The best shape of cluster for the t–J–V model on the sodalite net at n = 1/3

Spin-½ electrons move on an infinite three-dimensional lattice with sites A, B, C, D, E and F in each cell, and the operators c are projected so that no site is doubly occupied. Each cell's bonds, with the far end's cell offset in brackets, are A–B, A–C, B–D, C–E, D–F, E–F, A–E(1,0,0), B–F(1,0,0), C–B(0,1,0), E–D(0,1,0), D–A(0,0,1), F–C(0,0,1). Each site has four bonds.

  H = Σ_bonds [−t T_ij + V n_i n_j + J(S_i·S_j − (1/4) n_i n_j)],

with T_ij = Σ_σ (c†_iσ c_jσ + h.c.), n_i = n_i↑ + n_i↓ and S_i the spin at i. Here t = 1, V = 1 and J = 0.4. There are n = 1/3 electrons per site, or 2 per cell, and e is the ground-state energy per site.

Which of these clusters of six sites gives the highest lower bound on e? Sites are named by position, so B100 is site B of cell (1,0,0).
  (a) A000 B000 C000 D000 E000 D010
  (b) A000 B000 C000 D000 E000 F100
  (c) A000 C000 A010 B010 D010 F110
  (d) A000 B000 C000 E000 B010 E100
  (e) A000 B000 C100 E100 F100 B110
  (f) A000 B000 C000 E100 F100 C101
  (g) A000 B000 C000 D000 E100 F100
  (h) A000 B000 C100 E100 F100 D110
  (i) A000 B000 C000 D000 E000 F000

Bounds are rounded outwards (lower ones down, upper ones up). Gaps come from the printed numbers.

Averaging a ground state over the lattice's symmetries keeps its energy and gives equivalent terms equal means. All sites are equivalent. So if a cluster operator h has the same total coefficient, for each type of term, as one cell of H − μ Σ n_i, then 6e − 2μ = ⟨h⟩, which is at least the lowest level λ of h over all sectors of particle number and Sᶻ. Each bound has its own best μ, and a cluster's means refer to a mixture of the lowest states of h with the right density. A cell has twelve bonds, so with the sites numbered as listed, equal weights are:
cluster | bonds | shape | weight of a bond | of a site
(a) | 12 13 24 35 56 | path | 12/5 | 1
(b) | 12 13 24 26 35 | tree | 12/5 | 1
(c) | 12 24 34 45 46 | tree | 12/5 | 1
(d) | 12 13 16 34 35 | tree | 12/5 | 1
(e) | 12 14 25 34 36 45 | 4-ring, two dangling sites | 2 | 1
(f) | 12 13 14 25 45 56 | 4-ring, two dangling sites | 2 | 1
(g) | 12 13 15 24 26 56 | 4-ring, two dangling sites | 2 | 1
(h) | 12 14 25 34 45 46 | 4-ring, two dangling sites | 2 | 1
(i) | 12 13 24 35 46 56 | 6-ring | 2 | 1

Upper bounds come from trial states. Uncorrelated sites, filled at random, have energy 0.2. A Fermi sea with one fixed spin direction on each site (a net spin of 0.17 per site) gives e ≤ −0.6186. Separate rods holding 7/9 of the bonds, in matrix-product states of bond dimension 50, give e ≤ −0.5580. A gap is the distance from a lower bound to −0.6186, relative to the energy 0.2 + 0.6186 = 0.8186 gained over the uncorrelated sites.

Each bound is at its best μ. N lists the particle numbers in one optimal mixture, with uncertified probabilities.
cluster | equal weights | optimized weights | gap | N | seconds
(a) | −1.1947 | −1.1253 | 62% | 2 | 0.1
(b) | −1.1997 | −1.0675 | 55% | 1 (0.025), 2 (0.950), 3 (0.025) | 0.1
(c) | −1.1264 | −1.0179 | 49% | 2 | <0.1
(d) | −1.1556 | −1.0333 | 51% | 1 (0.03), 2 (0.95), 4 (0.02) | 0.1
(e) | −1.1052 | −1.0510 | 53% | 1 (0.017), 2 (0.966), 3 (0.017) | 0.2
(f) | −1.1191 | −1.0527 | 53% | 2 | <0.1
(g) | −1.0990 | −1.0292 | 50% | 1 (0.017), 2 (0.970), 3 (0.010), others (0.003) | 0.3
(h) | −1.1034 | −1.0179 | 49% | 2 | 0.1
(i) | −1.1253 | −1.1253 | 62% | 2 | <0.1

Clusters (c) and (h) tie for best after optimization, while with equal weights (g) is best. Reweighting helps (b) most, by 0.1322.

For (c), at μ = −0.57, h is the sum over rows of the coefficient times the average of the operators.
operators | equal share | mean at equal shares (uncertified) | optimized coefficient, rounded
T_ij, total −12:
  T_12 | 1/5 | 0.87 | −0.89
  T_24 | 1/5 | 0.40 | −2.6
  T_34, T_45, T_46 | 3/5 | 0.56 | −8.51
S_i·S_j, total 4.8:
  S_1·S_2 | 1/5 | −0.02 | 2.6
  S_2·S_4 | 1/5 | −0.12 | 0.19
  S_3·S_4, S_4·S_5, S_4·S_6 | 3/5 | −0.02 | 2.01
n_i n_j, total 10.8:
  n_1 n_2 | 1/5 | 0.02 | 0.01
  n_2 n_4 | 1/5 | 0.16 | 3.19
  n_3 n_4, n_4 n_5, n_4 n_6 | 3/5 | 0.02 | 7.6
n_i, total 3.42:
  n_1 | 1/6 | 0.49 | 0.34
  n_2 | 1/6 | 0.44 | 0.48
  n_3, n_5, n_6 | 1/2 | 0.21 | −0.24
  n_4 | 1/6 | 0.46 | 2.84
With 0, 1, 2, … electrons the lowest levels are about 0.00, −4.32, −4.967, −4.944, −4.62, −3.67, 11.43. The proved minimum gives e ≥ [−4.9671 − 0.57 × 2]/6 ≥ −1.0179. Equal weights let ⟨T_12⟩ exceed ⟨T_24⟩ by 0.47, and the optimum brings both to about 0.54.

The gap 0.3993 of (c) splits among the terms of H by the difference of their uncertified means:
term | coefficient per site | mean in the bound | in the best trial state | part of the gap
T_ij | −2 | 0.5413 | 0.3837 | 0.315
S_i·S_j | 0.8 | −0.0405 | 0.0186 | 0.047
n_i n_j | 1.8 | 0.0540 | 0.0743 | 0.037

Two shapes can share H, each adding its own λ. Pairing (c) with (a), (b), (d), (e), (f), (g), (h) or (i) gains nothing at this precision.

Result: −1.0179 ≤ e ≤ −0.6186, a gap of 49%. The lower bound comes from cluster (c), as worked above.

With J and V set to zero, the optimized bounds become (a) −1.1548, (b) −1.1197, (c) −1.0847, (d) −1.1055, (e) −1.1063, (f) −1.1062, (g) −1.0996, (h) −1.0847 and (i) −1.1548, so the lead is unchanged.